A strict-correlation bound on the ground state of three electrons hopping on 10 sites of a triangular lattice

A finite lattice model has three spin-polarized electrons, at most one per site. Along two unit vectors at 60°, the sites are A (3,0), B (2,1), C (3,1), D (2,2), E (3,2), F (1,3), G (2,3), H (3,3), J (0,4), K (2,4):

    A
   B C
    D E
   F G H
  J   K

The Coulomb pair energy 100/r is rounded to w = 100, 58, 50, 38, 33, 28 at squared distances r² = 1, 3, 4, 7, 9, 13. With n_i counting the particles on site i, the Hamiltonian is Ĥ = T + W, where W is the total repulsion and T hops with amplitude −t = −15 along the bonds AB, AC, BC, BD, CD, CE, DE, DF, DG, EG, EH, FG, FJ, GH, GK, HK. E₀ is its lowest eigenvalue.

Bounds are rounded outwards (lower ones down, upper ones up). Gaps come from the printed numbers.

The pair energies are
    B   C   D   E   F   G   H   J   K
A 100 100  58  50  38  38  33  28  28
B     100 100  58  58  50  38  38  33
C         100 100  50  58  50  33  38
D             100 100 100  58  50  50
E                  58 100 100  38  58
F                     100  50 100  58
G                         100  58 100
H                              38 100
J                                  50

Upper bounds. Without hopping, the best configuration (list of occupied sites) is AHJ, with repulsion 33 + 28 + 38 = 99, so E₀ ≤ 99. A trial vector from diagonalizing 120 states gives E₀ ≤ 38.79, with ⟨n⟩ = A 0.49, B 0.25, C 0.22, D 0.07, E 0.12, F 0.17, G 0.17, H 0.43, J 0.81, K 0.26 (rounding makes them total 2.99). Gaps are relative to the 60.21 that hopping gains.

Lower bounds. For any potential u, Ĥ = (T + Σ u_i n_i) + (W − Σ u_i n_i). The first part describes free fermions, and is at least the sum of its lowest filled levels, which are rounded down here. The second is classical, and is at least its minimum over the 120 configurations.
1. Take u = 0. The filled levels sum to −55.68 − 32.25 − 18.35 = −106.28. The classical minimum is 99, at AHJ. So E₀ ≥ −7.28 (gap 77%).
2. Take the mean field of the trial occupations, Σ_{j≠i} w_ij ⟨n_j⟩, rounded and shifted: u = (19, 64, 74, 105, 89, 98, 101, 40, 0, 56). The filled levels sum to −2.41 + 7.15 + 19.96 = 24.70. The classical minimum is 146 − 228 = −82, at CFK. So E₀ ≥ −57.30 (gap 160%).
3. Maximize over u, which is Kohn–Sham theory with the strictly correlated functional, and round: u = (0, 18, 25, 50, 36, 35, 44, 16, 10, 16). The filled levels sum to −26.52 − 14.13 + 1.79 = −38.86. The classical minimum is 136 − 66 = 70, at ADK (tied with 10 others). So E₀ ≥ 31.14 (gap 13%).

Before u is rounded, mixtures of the free ground states and of the classical minima share one density, A 0.48, B 0.25, C 0.23, D 0.12, E 0.15, F 0.25, G 0.20, H 0.39, J 0.67, K 0.27 (uncertified; rounding makes them total 3.01). The determinant of the filled levels is itself a trial state, with energy at most 43.2. The gap of 7.65 has two sources: the trial vector lies 2.22 above step 3's sum of levels and 5.43 above its classical minimum. Eight of the vector's likeliest configurations are
configuration | repulsion W | Σu | W − Σu above its minimum | probability
AHJ | 33 + 28 + 38 = 99 | 26 | 3 | 0.155
BHJ | 38 + 38 + 38 = 114 | 44 | 0 | 0.091
AJK | 28 + 28 + 50 = 106 | 26 | 10 | 0.081
CHJ | 50 + 33 + 38 = 121 | 51 | 0 | 0.078
AGJ | 38 + 28 + 58 = 124 | 54 | 0 | 0.075
AEJ | 50 + 28 + 38 = 116 | 46 | 0 | 0.056
CJK | 33 + 38 + 50 = 121 | 51 | 0 | 0.052
BJK | 38 + 33 + 50 = 121 | 44 | 7 | 0.049

Changing the hopping, with u optimized anew and each gap relative to that hopping's gain:
t | E₀ ≥, with u = 0 | E₀ ≥, best u | E₀ ≤ | gap
2 | 84.8 | 97.146 | 97.305 | 9.4%
5 | 63.5 | 87.56 | 89.02 | 15%
15 | −7.3 | 31.14 | 38.79 | 13%
20 | −42.7 | −1.33 | 8.64 | 11%
50 | −255.3 | −206.43 | −190.59 | 5.5%
200 | −1317.9 | −1262.27 | −1244.07 | 1.4%